Closing an energy window from both sides: 8 electrons in 8 orbitals of the molecule NC(Cl)C=[SiH2] with its Si–H11 bond stretched to 2.60 Å

The molecule C₂H₆ClNSi (SMILES NC(Cl)C=[SiH2], with its heavy atoms numbered from the left), with its Si–H11 bond stretched from 1.46 to 2.60 Å. Bond lengths in Å: C2–Cl 2.03; C4–Si 1.77. We keep 8 electrons in 8 localized RHF/6-31G orbitals, and freeze the other 48. Filled in the mean field: 1 = σ(C4–Si), 2 = σ(C2–Cl), 3 = σ(Si–H11), 4 = π(C4–Si). Empty: 5 = π*(C4–Si), 6 = σ*(Si–H11), 7 = σ*(C2–Cl), 8 = σ*(C4–Si).

H = Σ h_pq E_pq + ½ Σ (pq|rs)(E_pq E_rs − δ_qr E_ps), where E_pq = a_p†a_q + b_p†b_q, and a and b annihilate up and down electrons. Our bounds are for this finite model, defined by these rounded integrals, with h_pq = h_qp, (pq|rs) = (qp|rs) = (rs|pq) and all others zero. Repulsion integrals under 15 were replaced by their mean field. All energies are in millihartree.
h11 = −2957, h22 = −2142, h33 = −1858, h44 = −2356, h55 = −2092, h66 = −1801, h77 = −1717, h88 = −2057, h12 = 3, h13 = −46, h16 = 35, h18 = −177, h23 = 1, h24 = −110, h25 = 6, h27 = −108, h34 = −5, h36 = −238, h38 = 114, h45 = −197, h47 = 61, h57 = 62, h58 = 6, h67 = 2, h68 = 104, h78 = 1
(11|11) = 598, (11|22) = 202, (11|33) = 223, (11|44) = 416, (11|55) = 384, (11|66) = 261, (11|77) = 243, (11|88) = 499, (22|22) = 517, (22|33) = 113, (22|44) = 212, (22|55) = 189, (22|66) = 127, (22|77) = 425, (22|88) = 189, (33|33) = 398, (33|44) = 198, (33|55) = 226, (33|66) = 389, (33|77) = 119, (33|88) = 235, (44|44) = 380, (44|55) = 353, (44|66) = 223, (44|77) = 256, (44|88) = 376, (55|55) = 360, (55|66) = 250, (55|77) = 218, (55|88) = 368, (66|66) = 405, (66|77) = 136, (66|88) = 266, (77|77) = 501, (77|88) = 225, (88|88) = 459
(14|14) = 50, (15|15) = 19, (16|16) = 17, (18|18) = 109, (27|27) = 104, (36|36) = 135, (45|45) = 108, (47|47) = 22, (48|48) = 20, (58|58) = 27, (68|68) = 19
(11|16) = −34, (11|18) = 80, (11|27) = 34, (11|36) = 71, (11|38) = −35, (11|45) = 66, (11|47) = −45, (11|57) = −35, (11|68) = −29, (22|18) = 21, (22|24) = 26, (22|25) = −36, (22|27) = −34, (22|36) = 22, (22|45) = 35, (22|47) = 38, (33|16) = 27, (33|18) = −28, (33|25) = 15, (33|36) = −54, (33|45) = −39, (44|16) = −20, (44|18) = 55, (44|27) = 37, (44|36) = 53, (44|38) = −21, (44|45) = 73, (44|47) = −31, (44|57) = −31, (44|68) = −17, (55|18) = 31, (55|27) = 25, (55|36) = 63, (55|38) = −15, (55|45) = 32, (55|47) = −32, (55|57) = −25, (66|16) = 23, (66|18) = −30, (66|25) = 16, (66|36) = −47, (66|45) = −38, (66|47) = −16, (77|16) = −17, (77|18) = 40, (77|24) = 38, (77|25) = −20, (77|27) = 75, (77|36) = 24, (77|45) = 60, (77|47) = 52, (88|16) = −23, (88|18) = 67, (88|27) = 30, (88|36) = 70, (88|38) = −24, (88|45) = 48, (88|47) = −39, (88|57) = −31, (88|68) = −20
(13|36) = 16, (14|58) = 32, (15|48) = 18, (16|18) = −19, (16|45) = −16, (18|45) = 81, (18|57) = −21, (24|27) = 16, (27|45) = 15, (27|47) = 16, (45|57) = −25

We want a narrow window on the energy E of the lowest singlet. Is the lower bound or the trial state more at fault? The variational 2-RDM (two-electron reduced density matrix) lower bound, or bootstrap, is a semidefinite program. Its unknowns are the one- and two-body moments (expectation values), and it minimizes ⟨H⟩ under conditions that the true state meets. The moments that it finds, the minimizer, need not be those of any state. They can be taken real, and averaged over spin rotations. We start with the sum rules ⟨N⟩ = 8, ⟨E_pq N⟩ = 8⟨E_pq⟩ and ⟨S²⟩ = 0, and with ⟨O†O⟩ ≥ 0 for every O that removes two electrons (the P condition), adds two (Q) or moves one (G). At each step we try further conditions, going on to larger ones, up to a limit, if none gains much. We shortlist them by their results, and from that list keep the cheapest that gains at least half as much as the best. We then try some larger trial states, and take the smallest that would gain more than that condition did. As if full CI were out of reach, we allow at most 1499 coefficients.

For orbital 1, say, α1 = a1†a1, β1 = b1†b1, α1′ = 1 − α1, n1 = E11, m1 = 2 − n1, S1 is its spin, and z1, s1 and d1 project on zero, single and double occupation. A configuration lists the number of electrons in each orbital. The upper bound comes from a cheap configuration-interaction (CI) trial state, here CI in the configurations 22220000, 22020200, 22202000, 12211001, 20220020, 02220002, 12211100, 21211010, 21210020 and 02220101, at −11465.557. Its main configurations, with their weights rounded down, are 22220000 88.3%, 22020200 6.8%, 22202000 2.7%, 12211001 0.85%, 20220020 0.59%, 02220002 0.33%. We start from the minimizer's likeliest configuration, and add others, now and later, in order of their gains in perturbation theory. Numbers are computed in floating point unless they are called proved. Proved bounds are rounded outwards. Unproved energies and gains can be off by 1 in their last digit, as we round them so that they add up. Working uses the printed numbers, an expectation value given without working uses the unrounded moments, and a 0 may be a small number rounded.

Step 1. P, Q and G give −11487.146, which leaves a gap of 21.589. We show a few of the moments, rounded, in units of 10⁻⁴. We mostly pick ones that differ a lot from the trial state's, or that a test below depends on.
moment | meaning | trial state | minimizer
z1 | σ(C4–Si) empty | 36 | 86
m2n7 | holes in σ(C2–Cl) times electrons in σ*(C2–Cl) | 249 | 517
m3n5 | holes in σ(Si–H11) times electrons in π*(C4–Si) | 0 | 1150
m4n7 | holes in π(C4–Si) times electrons in σ*(C2–Cl) | 10 | 480
n5n6 | electrons in π*(C4–Si) times electrons in σ*(Si–H11) | 7 | 1042
S1·S4 | spin correlation of σ(C4–Si) and π(C4–Si) | −39 | −74
E54² | a pair from π(C4–Si) to π*(C4–Si) | −3127 | −4305
Against the trial state, the minimizer changes the terms of H that move no electrons by +45.39. Among the others, it saves most on moving a pair from π(C4–Si) to π*(C4–Si) (−12.72), then a pair from σ(Si–H11) to σ*(Si–H11) (−12.04), then a pair from σ(C2–Cl) to σ*(C2–Cl) (−6.72).
With K = n5 + n6 + n7 + n8 electrons excited, ⟨K(K − 1)⟩/⟨K⟩ would be 1 for double excitations alone. It is 1.00 in the trial state and 2.18 in the minimizer, whose excitations come in larger bunches.

Erdahl's T1 condition is ⟨O†O + OO†⟩ ≥ 0 for any sum O of products of three annihilators. The three-body terms cancel. T2 is like T1, but for products of a creator followed by two annihilators. The negative eigenvalues of the whole T1 matrix, over spin orbitals, add up to −5210 in those units, with most weight on products of the orbitals 267 (9%), 345 (8%), 356 (7%) and 247 (5%). Those of T2 add up to −23776, led by 5†47 (2%), 3†27 (2%), 5†45 (2%) and 6†45 (2%).

To find the numbered tests, we scan thousands of simple inequalities at the minimizer, and pick a few that it breaks, favouring short ones with a large estimated gain.

(1) An odd number of electrons in σ(C2–Cl), π(C4–Si) and σ*(C2–Cl) leaves a net spin. With Y = m2 + m4 − n7 − 1 and T = S2 + S4 + S7, Y + 2Tz is odd, so its square is at least 1, and averaging over rotations gives 3Y² + 4T² ≥ 3.
⟨Y²⟩ = ⟨1 − m2 − m4 + 3 n7 + 2 z2 + 2 z4 + 2 d7 + 2 m2m4 − 2 m2n7 − 2 m4n7⟩ = 10000 − 307 − 1282 + 3(296) + 2(121) + 2(535) + 2(130) + 2(347) − 2(517) − 2(480) = 9571
⟨T²⟩ = ⟨¾ s2 + ¾ s4 + ¾ s7 + 2 S2·S4 + 2 S2·S7 + 2 S4·S7⟩ = ¾(66) + ¾(211) + ¾(36) + 2(11) + 2(−16) + 2(−32) ≈ 161
⟨3Y² + 4T² − 3⟩ = 3(9571) + 4(161) − 30000 = −643, which is impossible. The trial state gives 0.

(2) The spin of σ(C4–Si) can't pair fully with π(C4–Si) and σ*(C4–Si) at once. They have spin j ≤ 1, and its product with a spin ½ is at least −(j + 1)/2. So S1·(S4 + S8) ≥ −s1.
⟨s1 + S1·S4 + S1·S8⟩ = 108 + (−74) + (−58) = −24, which is impossible. The trial state gives 6.5. Mixing in 24/30.5 ≈ 79% of the trial state would repair it, so alone it can close at most that much of the gap.

Braces limit O to some orbitals. Three sets in braces give the orbitals for each of O's three factors. We can ask that a few orbitals have a positive reduced density matrix, with only the electron numbers and spins that the other orbitals can complete. Its higher moments are new unknowns, shared with any other condition on those orbitals. Three-positivity is ⟨O†O⟩ ≥ 0 for every O with terms of degree one and three, with the three-body moments as new unknowns.
A condition's cost is its number of Lagrange multipliers: one for an equation or inequality, and r(r + 1)/2 for each spin block with r rows, which makes 6304 for P, Q and G. Its least eigenvalue is that of its matrix at the current minimizer, in the moments' units, with a row for each distinct product of operators. Its gain is the rise in the bound when we add it and solve again. A density matrix has a row for each allowed state. Higher moments are chosen to make the least eigenvalue as large as possible, even where kept conditions share them.
To search for good orbitals for a type of condition, we estimate the gains of many choices, solve with up to three of the most promising, and list the best. Other candidates may just take the orbitals of a numbered test. In all we solve with 12 conditions, and list 8.
condition | cost | least eigenvalue | gain
(2) alone | 1 | – | 0.071
(1) for every choice of orbitals | 56 | – | 0.200
density matrix of {1,4,8} | 105 | −2.2 | 0.215
density matrix of {2,4,7} | 105 | −4.5 | 1.529
T2 on {4,7}†{3}{1,2,4,5,6,7} | 378 | −64 | 0.835
T1 on {1,2,4,5,7} | 875 | −85 | 1.664
three-positivity on {2,5,7} | 1094 | −50 | 0.748
T1 on {4,5}{4,5,7,8}{1,2,4,5,6} | 1234 | −72 | 1.703
We keep the density matrix of {2,4,7}, and the gap falls to 20.060.

We can also lower the upper bound. The trial state has 13 coefficients, one for each spin-adapted configuration, and we try some with more.
trial state | coefficients | fall in energy
CISD (up to two electrons moved from 22220000) | 153 | 3.419
multireference CISD (up to two electrons moved from 22220000 or 22020200) | 261 | 10.122
multireference CISD (up to two electrons moved from 22220000, 22020200 or 22202000) | 366 | 12.206
CISDTQ (up to four electrons moved from 22220000) | 1195 | 12.774
We move to CISD (up to two electrons moved from 22220000), at −11468.976, and the gap falls to 16.641.

Step 2.
moment | meaning | trial state | minimizer
m1n8 | holes in σ(C4–Si) times electrons in σ*(C4–Si) | 225 | 414
m3n5 | holes in σ(Si–H11) times electrons in π*(C4–Si) | 1 | 1039
n5n6 | electrons in π*(C4–Si) times electrons in σ*(Si–H11) | 8 | 1021
S4·S8 | spin correlation of π(C4–Si) and σ*(C4–Si) | 22 | 47
E63² | a pair from σ(Si–H11) to σ*(Si–H11) | −4928 | −5768
⟨K(K − 1)⟩/⟨K⟩ is 2.01, against 0.99 in the trial state.

The negative eigenvalues of T1 add up to −4003, led by 148 (5%), 346 (5%), 356 (5%) and 158 (5%). Those of T2 add up to −18405, led by 1†36 (2%), 5†45 (2%), 3†16 (2%) and 5†18 (2%).

(3) The spin of π(C4–Si) can couple to σ*(C4–Si) only while that holds one electron, and S4·S8 is −¾ in a singlet and ¼ in a triplet. So S4·S8 ≤ ¼ s8.
⟨¼ s8 − S4·S8⟩ = ¼(118) − 47 = −17.5, which is impossible. The trial state gives 2.1.

(4) This tests the amplitude for moving an electron from σ(C4–Si) to σ*(Si–H11) with the T1 operators u = a1b4a8, v = b1a4a8 and w = b4a6a8, writing (u,v) for ⟨u†v + vu†⟩.
(u,u) = ⟨α1β4α8 + α1′β4′α8′⟩ = ⟨½ n8 + ¼ m1m4 − ¼ m1n8 − ¼ m4n8 − ⅓ S1·S4 + ⅓ S1·S8 − ⅓ S4·S8⟩ = ½(269) + ¼(258) − ¼(414) − ¼(279) − ⅓(−72) + ⅓(−59) − ⅓(47) ≈ 14.4
(v,v) = ⟨β1α4α8 + β1′α4′α8′⟩ = ⟨½ n8 + ¼ m1m4 − ¼ m1n8 − ¼ m4n8 − ⅓ S1·S4 − ⅓ S1·S8 + ⅓ S4·S8⟩ = ½(269) + ¼(258) − ¼(414) − ¼(279) − ⅓(−72) − ⅓(−59) + ⅓(47) ≈ 85
(w,w) = ⟨β4α6α8 + β4′α6′α8′⟩ = ⟨½ m4 − ¼ m4n6 − ¼ m4n8 + ¼ n6n8 − ⅓ S4·S6 − ⅓ S4·S8 + ⅓ S6·S8⟩ = ½(1284) − ¼(979) − ¼(279) + ¼(271) − ⅓(17) − ⅓(47) + ⅓(15) ≈ 379
(u,v) = ⟨−a1†b4†b1a4⟩ = ⟨⅔ S1·S4⟩ = ⅔(−72) = −48
(u,w) = ⟨a6†a1β4′ − a6†a1α8⟩ = ⟨⅓ E61m4 − ⅙ E61n8 − ⅙ E64E41 + ⅙ E81E68⟩ = ⅓(−265) − ⅙(−1) − ⅙(−135) + ⅙(−12) ≈ −68
(v,w) = ⟨a6†b4†b1a4⟩ = ⟨−⅙ E61m4 + ⅓ E64E41⟩ = −⅙(−265) + ⅓(−135) ≈ −0.8
For O = 6u + 3v + w, (O,O) = 36(14.4) + 9(85) + 379 + 36(−48) + 12(−68) + 6(−0.8) ≈ −886, which is impossible. The trial state gives 460.

Doublet or quartet limits O to that spin.
We solve with 12 conditions, and list 9.
condition | cost | least eigenvalue | gain
(3) alone | 1 | – | 0.102
(4) with any coefficients | 6 | −19 | 0.158
T1 on {4}{8}{1,6} | 13 | −33 | 0.190
(3) for every choice of orbitals | 56 | – | 0.171
T1 on {1,3,6,8} | 220 | −46 | 0.736
T2 on {1,3,5,6,8}†{1}{4,5,8} | 585 | −31 | 0.618
T1 on {1,8}{3,4,5}{3,6,8} | 587 | −44 | 0.829
T1 on {4,5}{4,5,7,8}{1,2,4,5,6} | 1234 | −52 | 1.148
quartet T1 | 1596 | −42 | 1.670
We keep T1 on {4,5}{4,5,7,8}{1,2,4,5,6}, and the gap falls to 15.493.

trial state | coefficients | fall in energy
the same CI with 22002200, 12011201 and 20020220 added | 157 | 5.350
multireference CISD (up to two electrons moved from 22220000, 22020200 or 22202000) | 366 | 8.787
CISDT (up to three electrons moved from 22220000) | 569 | 0.967
CI with at most two singly occupied orbitals | 630 | −3.703
We move to the same CI with 22002200, 12011201 and 20020220 added, at −11474.326, and the gap falls to 10.143.

Step 3.
moment | meaning | trial state | minimizer
m3n5 | holes in σ(Si–H11) times electrons in π*(C4–Si) | 142 | 796
m3n6 | holes in σ(Si–H11) times electrons in σ*(Si–H11) | 3432 | 3782
m3n7 | holes in σ(Si–H11) times electrons in σ*(C2–Cl) | 24 | 217
n5n6 | electrons in π*(C4–Si) times electrons in σ*(Si–H11) | 149 | 801
E54² | a pair from π(C4–Si) to π*(C4–Si) | −3746 | −4284
Against the trial state, the minimizer changes the terms of H that move no electrons by +25.54. Among the others, it saves most on moving a pair from π(C4–Si) to π*(C4–Si) (−5.81), then a pair from σ(C4–Si) to σ*(C4–Si) (−4.89), then a pair from σ(C2–Cl) to σ*(C2–Cl) (−3.56).
⟨K(K − 1)⟩/⟨K⟩ is 1.82, against 1.11 in the trial state.

The negative eigenvalues of T1 add up to −2782, led by 367 (7%), 237 (5%), 356 (5%) and 158 (5%). Those of T2 add up to −12661, led by 1†36 (2%), 3†18 (2%), 3†16 (2%) and 6†36 (2%).

(5) This tests the amplitude for moving an electron from σ(C4–Si) to σ*(Si–H11) with the T1 operators u = a3a6a7, v = a3a5a6 and w = a1a3a7.
(u,u) = ⟨α3α6α7 + α3′α6′α7′⟩ = ⟨½ m3 − ¼ m3n6 − ¼ m3n7 + ¼ n6n7 + ⅓ S3·S6 + ⅓ S3·S7 + ⅓ S6·S7⟩ = −2, which is already impossible
(v,v) = ⟨α3α5α6 + α3′α5′α6′⟩ = ⟨½ m3 − ¼ m3n5 − ¼ m3n6 + ¼ n5n6 + ⅓ S3·S5 + ⅓ S3·S6 + ⅓ S5·S6⟩ = 8
(w,w) = ⟨α1α3α7 + α1′α3′α7′⟩ = ⟨½ n7 + ¼ m1m3 − ¼ m1n7 − ¼ m3n7 + ⅓ S1·S3 + ⅓ S1·S7 + ⅓ S3·S7⟩ = 131
(u,v) = ⟨a7†a5α3′ − a7†a5α6⟩ = ⟨⅙ E75m3 − ⅙ E75n6 + ⅙ E73E35 + ⅙ E65E76⟩ = 15
(u,w) = ⟨a6†a1α3′ − a6†a1α7⟩ = ⟨⅙ E61m3 − ⅙ E61n7 + ⅙ E63E31 + ⅙ E71E67⟩ = −36
(v,w) = ⟨−a5†a6†a7a1⟩ = ⟨−⅙ E51E67 + ⅙ E61E57⟩ = 0
For O = 4u − 2v + w, (O,O) = 16(−2) + 4(8) + 131 − 16(15) + 8(−36) − 4(0) = −397, which is impossible. The trial state gives 140. So alone it can close at most 397/537 ≈ 74% of the gap.

(6) This tests the amplitude for moving an electron from σ(C2–Cl) to π*(C4–Si) with the T2 operators u = b2†a3a6, v = b5†a3a6 and w = b2†a1a3.
(u,u) = ⟨β2′α3α6 + β2α3′α6′⟩ = ⟨½ m3 − ¼ m2m3 + ¼ m2n6 − ¼ m3n6 + ⅓ S2·S3 + ⅓ S2·S6 + ⅓ S3·S6⟩ = −8, which is already impossible
(v,v) = ⟨α3β5′α6 + α3′β5α6′⟩ = ⟨½ n6 + ¼ m3n5 − ¼ m3n6 − ¼ n5n6 + ⅓ S3·S5 + ⅓ S3·S6 + ⅓ S5·S6⟩ = 18
(w,w) = ⟨α1β2′α3 + α1′β2α3′⟩ = ⟨½ m2 − ¼ m1m2 + ¼ m1m3 − ¼ m2m3 + ⅓ S1·S2 + ⅓ S1·S3 + ⅓ S2·S3⟩ = 136
(u,v) = ⟨b5†b2α3′ − b5†b2α6⟩ = ⟨⅓ E52m3 − ⅓ E52n6 − ⅙ E53E32 − ⅙ E62E56⟩ = 18
(u,w) = ⟨−a6†a1β2′ + a6†a1α3′⟩ = ⟨−⅓ E61m2 + ⅙ E61m3 + ⅙ E62E21 + ⅙ E63E31⟩ = −35
(v,w) = ⟨a6†b2†b5a1⟩ = ⟨⅙ E21E65 + ⅓ E61E25⟩ = 7
For O = 4u − 2v + w, (O,O) = 16(−8) + 4(18) + 136 − 16(18) + 8(−35) − 4(7) = −516, which is impossible. The trial state gives 138. So alone it can close at most 516/654 ≈ 79% of the gap.

We solve with 13 conditions, and list 9.
condition | cost | least eigenvalue | gain
(5) alone | 1 | – | 0.069
(6) alone | 1 | – | 0.090
T2 on {2,5}†{3}{1,6} | 46 | −24 | 0.099
T1 on {3}{1,6}{5,7} | 46 | −19 | 0.085
quartet T2 on {1,3,6,8} | 300 | −36 | 0.372
T2 on {1,3,6}†{6,8}{1,3,6} | 681 | −27 | 0.191
T1 on {1,3,4,6,8} | 875 | −44 | 0.709
quartet T1 | 1596 | −41 | 0.920
T1 on {1,3,6}{1,3,5,8}{1,5,6,7,8} | 1901 | −43 | 0.830
We keep T1 on {1,3,4,6,8}, and the gap falls to 9.434.

trial state | coefficients | fall in energy
the same CI with 02202002, 02020202, 20202020, 10211021, 12202100, 22011200, 12202001 and 20211020 added | 166 | 2.743
multireference CISD (up to two electrons moved from 22220000 or 22020200) | 261 | 1.353
multireference CISD (up to two electrons moved from 22220000, 22020200 or 22202000) | 366 | 3.437
CISDTQ (up to four electrons moved from 22220000) | 1195 | 4.005
We move to the same CI with 02202002, 02020202, 20202020, 10211021, 12202100, 22011200, 12202001 and 20211020 added, at −11477.069, and the gap falls to 6.691.

Step 4.
moment | meaning | trial state | minimizer
m3n5 | holes in σ(Si–H11) times electrons in π*(C4–Si) | 159 | 793
m3n6 | holes in σ(Si–H11) times electrons in σ*(Si–H11) | 3503 | 3754
m4n6 | holes in π(C4–Si) times electrons in σ*(Si–H11) | 172 | 791
E54² | a pair from π(C4–Si) to π*(C4–Si) | −3967 | −4275
E81² | a pair from σ(C4–Si) to σ*(C4–Si) | −1241 | −1451
⟨K(K − 1)⟩/⟨K⟩ is 1.76, against 1.14 in the trial state.

The negative eigenvalues of T1 add up to −2204, led by 367 (7%), 356 (6%), 267 (6%) and 158 (5%). Those of T2 add up to −10172, led by 2†36 (2%), 5†45 (2%), 6†36 (2%) and 1†36 (2%).

(7) This tests the amplitude for moving an electron from π*(C4–Si) to σ*(C2–Cl) with the T1 operators u = a3a5a6, v = a3a6a7 and w = a1a5a8.
(u,u) = ⟨α3α5α6 + α3′α5′α6′⟩ = ⟨½ m3 − ¼ m3n5 − ¼ m3n6 + ¼ n5n6 + ⅓ S3·S5 + ⅓ S3·S6 + ⅓ S5·S6⟩ = 10
(v,v) = ⟨α3α6α7 + α3′α6′α7′⟩ = ⟨½ m3 − ¼ m3n6 − ¼ m3n7 + ¼ n6n7 + ⅓ S3·S6 + ⅓ S3·S7 + ⅓ S6·S7⟩ = 2
(w,w) = ⟨α1α5α8 + α1′α5′α8′⟩ = ⟨½ m1 − ¼ m1n5 − ¼ m1n8 + ¼ n5n8 + ⅓ S1·S5 + ⅓ S1·S8 + ⅓ S5·S8⟩ = 12
(u,v) = ⟨a7†a5α3′ − a7†a5α6⟩ = ⟨⅙ E75m3 − ⅙ E75n6 + ⅙ E73E35 + ⅙ E65E76⟩ = 16
(u,w) = ⟨a1†a8†a6a3⟩ = ⟨⅙ E13E86 − ⅙ E83E16⟩ = −7
(v,w) = 0
For O = 2u − 2v + w, (O,O) = 4(10) + 4(2) + 12 − 8(16) + 4(−7) − 4(0) = −96, which is impossible. The trial state gives 22.3. So alone it can close at most 96/118.3 ≈ 81% of the gap.

We solve with 9 conditions, and list 6.
condition | cost | least eigenvalue | gain
(7) alone | 1 | – | 0.053
T1 on {1,3}{5,7}{6,8} | 172 | −15 | 0.096
T1 on {6,8}{4,5,7}{1,3,6,8} | 786 | −24 | 0.427
three-positivity on {2,5,7} | 1094 | −9.3 | 0.128
quartet T2 on {1,4,5,6,8} | 1275 | −19 | 0.379
quartet T1 | 1596 | −32 | 0.745
We keep T1 on {6,8}{4,5,7}{1,3,6,8}, and the gap falls to 6.264.

trial state | coefficients | fall in energy
the same CI with 21202010, 21012200 and 02002202 added | 169 | 0.312
the same CI with 21202010, 21012200, 02002202, 00220022, 02202101, 20002220, 21011210 and 21020210 added | 175 | 0.653
multireference CISD (up to two electrons moved from 22220000, 22020200 or 22202000) | 366 | 0.694
CISDTQ (up to four electrons moved from 22220000) | 1195 | 1.262
We move to the same CI with 21202010, 21012200, 02002202, 00220022, 02202101, 20002220, 21011210 and 21020210 added, at −11477.722, and the gap falls to 5.611.

We stop here, at our limit of four steps.

T2′ extends T2 by letting each of its two squares add its own single annihilators, on any of the same orbitals, to O.
These four additions cost 3000. Leaving out each addition in turn would lose 1.084, 0.433, 0.672 and 0.427. For comparison, with the last trial state, P, Q and G would leave 4.084 with all of T1 at a cost of 15792, or 1.149 with all of T2′ at a cost of 164856.

For the conditions that we kept, the Lagrange multipliers write H as a constant plus terms with nonnegative expectation values (a sum-of-squares certificate, too long to print). Rounding them and the trial state, checking in exact arithmetic and rounding the result outwards proves −11483.334 ≤ E ≤ −11477.722.
Evaluating the certificate in the trial state shows where the remaining gap is, rounded so as to add up: 0.256 in P, 0.380 in Q, 3.468 in G, 0.409 in the density matrix of {2,4,7}, 0.260 in T1 on {4,5}{4,5,7,8}{1,2,4,5,6}, 0.498 in T1 on {1,3,4,6,8} and 0.340 in T1 on {6,8}{4,5,7}{1,3,6,8}. Full CI, which is affordable here, gives −11478.644, so 0.922 of the gap is the trial state's own error.